The octupole polarizability of a well with a hard wall, in two dimensions

One particle moves in the 2D continuum with H = −½∇² + V and V = −2/(1 − r²) for r < 1, with a hard wall at r = 1. The positive function ψ = 1 − r² solves Hψ = Eψ with E = 0, and so is the ground state. For W = r³ cos 3φ, bound α = 2⟨Wψ|(H − E)⁻¹|Wψ⟩/⟨ψ|ψ⟩ from both sides, using only averages in ψ. Bounds are rounded outwards. Widths are taken from the printed bounds; other table entries, intermediate steps and diagnostics use unrounded values.

As an exception, percentages come from the printed numbers.

The density ψ² has ⟨r⁴⟩ = 1/10, ⟨r⁶⟩ = 1/20 and ⟨r⁸⟩ = 1/35. With u = rψ′/ψ, ⟨u²r⁴⟩ = 12/5, ⟨u²r⁶⟩ = 2 and ⟨u²r⁸⟩ = 12/7, and by parts ⟨2urᵏ⟩ = −(k + 2)⟨rᵏ⟩. The angular factor Y = cos 3φ has mean square 1/2, and −r²∇²Y = 9Y.

For a trial response Fψ, the energy above E is ½⟨|∇F|²⟩, so Hylleraas's principle reads α ≥ ⟨4FW − |∇F|²⟩. With F = f(r)Y this is (1/2)⟨4fr³ − f′² − 9f²/r²⟩. The best multiple of r³ gives Kirkwood's α ≥ (1/2)×(1/10)²/(9/5) = 1/360 ≈ 0.002777. Adding r⁵ gives the matrix [9/5, 6/5; 6/5, 34/35] and source v = (1/10, 2/35), so f = 5r³/54 − r⁵/18 and α ≥ (1/2)×(23/3780) = 23/7560 ≈ 0.0030423.

From above, take any flow J that carries the induced charge, −∇·(ψ²J) = 2ψ²W. Then ⟨4FW − |∇F|²⟩ = ⟨|J|² − |J − ∇F|²⟩, so α ≤ ⟨|J|²⟩ (Thomson's principle), with no need for a gap. For J = aY r̂ + br∇Y, any a(r) fixes 9b = 2r⁴ + ra′ + (1 + 2u)a, and α ≤ (1/2)⟨a² + 9b²⟩. A purely angular flow gives α ≤ (2/9)⟨r⁸⟩ = 2/315 ≈ 0.006350. For a = cr², the bound is (1/18)[4/35 − 2×(1/2)c + Bc²], with B = 4×(12/5) − 18×(1/10) = 39/5. At c = 5/78 it is α ≤ 449/98280 ≈ 0.004569. Two terms have B = [39/5, 6; 6, 174/35] and the source 5v, so a = 5r²/18 − 5r⁴/18 and α ≤ 23/7560 ≈ 0.0030424.

With n terms on each side (powers 3, 5, 7, 9, … in f, and one lower in a):
n | ms | α ≥ | α ≤ | width/α
1 | 0.5 | 0.00277 | 0.00457 | 59%
2 | 0.9 | 23/7560 | 23/7560 | 0

The bounds meet, so J = ∇F and α is exact. Kirkwood's value, 1/360, is 8.7% too low. Read backwards with the last row, Unsöld's α ≤ 2⟨W²⟩/Δ limits the gap Δ from E to this channel's spectrum to at most 16.44.